Weighted clusters for the spin-1/2 Heisenberg model on the frustrated bilayer triangular lattice, J = (−1, 0.3, 1)

Spins 1/2 sit on the infinite frustrated bilayer triangular lattice. Its 2D cell has two sites (A1, A2), and A1(1,0) is A1 shifted by (1,0) cells. Each cell's 13 bonds form three symmetry classes:
class 1, J₁ = −1: A1–A1(1,0), A1–A1(0,1), A1–A1(1,−1), A2–A2(1,0), A2–A2(0,1), A2–A2(1,−1) (in a layer, making separate nets)
class 2, J₂ = 0.3: A1–A2 (rungs, making dimers)
class 3, J₃ = 1: A1–A2(1,0), A1–A2(−1,0), A1–A2(0,1), A1–A2(0,−1), A1–A2(1,−1), A1–A2(−1,1) (diagonals between the layers, making a connected net)
H = Σ J Sᵢ·Sⱼ counts each bond once, with ħ = 1. Bound the ground-state energy per site, e.

Bounds are rounded outwards (lower ones down, upper ones up). Gaps and percentages come from the printed numbers.

Let c₁, c₂, c₃ be the means of ⟨S·S⟩ over each class. Then e = −3c₁ + 0.15 c₂ + 3c₃. Adding angular momenta shows −c₁ ≥ −1/4 on a bond, 6c₃ ≥ −2 on a six-arm star (A1, A2(1,0), A2(−1,0), A2(0,1), A2(0,−1), A2(1,−1), A2(−1,1)) and c₂ + 6c₃ ≥ −9/4 on a seven-arm star (A1, A2, A2(1,0), A2(−1,0), A2(0,1), A2(0,−1), A2(1,−1), A2(−1,1)). Multiplying by 3, 0.35 and 0.15 and summing gives e ≥ −1.7875.

Any state bounds e from above. These repeat a unit along the given cell vectors, perhaps with commuting or disjoint gates on top, so that interval arithmetic can evaluate them on the infinite lattice.
optimized unit | repeated by | e ≤
two unentangled spins | (1,0) (0,1) | −1.5375 + 10⁻⁶
two spins with 13 commuting gates exp(−iθSᶻSᶻ), one a bond, in local axes | (1,0) (0,1) | −1.6238
one 16-site cluster | (3,−2) (1,2) | −1.5889
one 16-site cluster joined by four 4-site gates | (2,0) (2,−4) | −1.6096

For Anderson's cluster bound, spread one cell's total couplings, −6 for c₁, 0.3 for c₂ and 6 for c₃, over the matching terms in a cluster, to make an operator W. Averaged over its symmetry copies, ⟨W⟩ = 2e in the ground state, so e ≥ λ/2 for its lowest eigenvalue λ. The weights can be tuned, and other terms added with weights that cancel over equivalent places, since neither changes that average. These are six of 50 clusters tried with tuned weights, each the best trade-off of bound and simplicity in its size range, except V, picked as a weaker contrast:
I, A1 with four of its 13 neighbours: A1, A1(−1,0), A2, A1(0,−1), A1(−1,1)
II, A1 with seven of its 13 neighbours: A1, A2, A1(1,0), A1(−1,0), A1(0,1), A1(0,−1), A1(1,−1), A1(−1,1)
III, a 5-site simplex with six of its 19 neighbours: A1, A2, A1(1,0), A2(1,0), A2(0,1), A1(0,1), A2(1,−1), A2(1,1), A2(−1,1), A2(0,2), A2(−1,2)
IV, a class-1 bond with ten of its 18 neighbours: A1, A1(1,0), A2, A2(1,0), A1(0,1), A1(1,−1), A1(−1,0), A1(2,0), A1(0,−1), A1(1,1), A1(−1,1), A1(2,−1)
V, A1 with twelve of its 13 neighbours: A1, A1(1,0), A1(−1,0), A1(0,1), A1(0,−1), A1(1,−1), A1(−1,1), A2(1,0), A2(−1,0), A2(0,1), A2(0,−1), A2(1,−1), A2(−1,1)
VI, a class-1 bond with twelve of its 18 neighbours and two further sites: A1, A1(1,0), A2, A2(1,0), A1(0,1), A1(1,−1), A2(0,1), A2(1,−1), A1(−1,0), A1(2,0), A1(0,−1), A1(1,1), A1(−1,1), A1(2,−1), A1(−2,0), A1(3,0)

The table has certified lower bounds on e, with the number of free weights in brackets. The gap is from a row's best bound to the best trial state's energy, relative to that energy's magnitude, 1.6238.
cluster | sites | bonds by class | equal weights | tuned weights | added pair terms | added four-site terms | gap | seconds
I | 5 | 5+1+3 | −1.9869 | −1.9639 (3) | none free | −1.9637 (4) | 21% | <0.1
II | 8 | 12+1+6 | −1.7741 | −1.7690 (1) | none free | none free | 8.9% | 0.2
III | 11 | 17+3+14 | −1.7882 | −1.7487 (16) | −1.7412 (23) | not run | 7.2% | 2
IV | 12 | 20+2+12 | −1.7523 | −1.7146 (9) | −1.7143 (15) | −1.7141 (179) | 5.6% | 14
V | 13 | 18+6+18 | −1.8414 | −1.7763 (3) | −1.7763 (5) | −1.7763 (75) | 9.4% | 2
VI | 16 | 26+4+20 | −1.7546 | −1.7122 (14) | −1.7007 (29) | not run | 4.7% | 55
On VI, tuned weights close 32% of the gap from −1.7546 and added pair terms 8.8%. The 12 sites of IV beat the 13 of V by 0.0622.

Number the sites of IV from 1 to 12. Each row's terms share its weight evenly.
for | terms | equal weight | mean in a ground state of that W | tuned weight
c₁ | 1–2 | −0.3 | 0.248 | −0.01
c₁ | 1–5, 1–6, 2–5, 2–6 | −1.2 | 0.248 | 0.39
c₁ | 1–7, 2–8 | −0.6 | 0.244 | 0.16
c₁ | 1–9, 1–11, 2–10, 2–12 | −1.2 | 0.244 | 0.44
c₁ | 3–4 | −0.3 | 0.215 | −7.99
c₁ | 5–10, 5–11, 6–9, 6–12 | −1.2 | 0.245 | 0.47
c₁ | 7–9, 7–11, 8–10, 8–12 | −1.2 | 0.250 | 0.54
c₂ | 1–3, 2–4 | 0.3 | −0.265 | 0.3
c₃ | 1–4, 2–3 | 1 | −0.315 | 1
c₃ | 3–5, 3–6, 4–5, 4–6 | 2 | −0.320 | 1.44
c₃ | 3–7, 4–8 | 1 | −0.333 | 1.18
c₃ | 3–9, 3–11, 4–10, 4–12 | 2 | −0.333 | 2.38
Equal weights let c₁ be 0.215 on 3–4 but 0.250 on the equivalent 7–9. Tuning gives these two terms the weights −8.0 and 0.14, and both means become 0.246 in a mixture of the tuned W's lowest states. For total Sᶻ = 1, 2, 3, 4, 5, W's lowest levels are −3.4297, −3.4297, −3.4297, −3.4291, −1.8178, and no other sector goes below the least of them. With these rounded weights, interval Cholesky factorization proves W ≥ −3.4297, so e ≥ −1.7149. The table's −1.7146 comes from a separate certificate, with the weights tuned to seven decimals.

The best lower bound is the table's entry for VI with added pair terms, whose certificate isn't printed. So −1.7007 ≤ e ≤ −1.6238, which is 0.0863 to 0.1632 below the unentangled state's −1.5375. Quantum Monte Carlo on 968 sites at temperature 1/40 gives an uncertified −1.6438 ± 0.0002, 74% of the way from the lower bound to the upper.
uncertified mean | optimum of cluster VI | best trial state | difference × coefficient in e
c₁ | 0.2450 | 0.2408 | 0.0126
c₂ | −0.2843 | −0.2694 | 0.0022
c₃ | −0.3076 | −0.2870 | 0.0618
The last column adds up to 0.0766, which differs from cluster VI's gap of 0.0769 owing to rounding.

Retuning cluster IV, without added terms, at other values of J₂ gives these bounds, beside its uncertified means:
J₂ | e ≥ | c₁ | c₂ | c₃
−0.3 | −1.6326 | 0.24 | −0.26 | −0.31
−0.1 | −1.6590 | 0.25 | −0.27 | −0.31
0.1 | −1.6864 | 0.25 | −0.28 | −0.31
0.5 | −1.7438 | 0.25 | −0.30 | −0.31
0.7 | −1.7738 | 0.25 | −0.31 | −0.31
1.1 | −1.8367 | 0.25 | −0.32 | −0.31
Used as a trial state at another J₂, the original ground state has energy e + (0.5 c₂)(J₂ − 0.3), which can't be below that row's bound. Since e ≤ −1.6238, J₂ = 1.1 gives c₂ ≥ (−1.8367 + 1.6238)/0.4 ≥ −0.533 and J₂ = −0.3 gives c₂ ≤ (−1.6326 + 1.6238)/(−0.3) ≤ 0.030.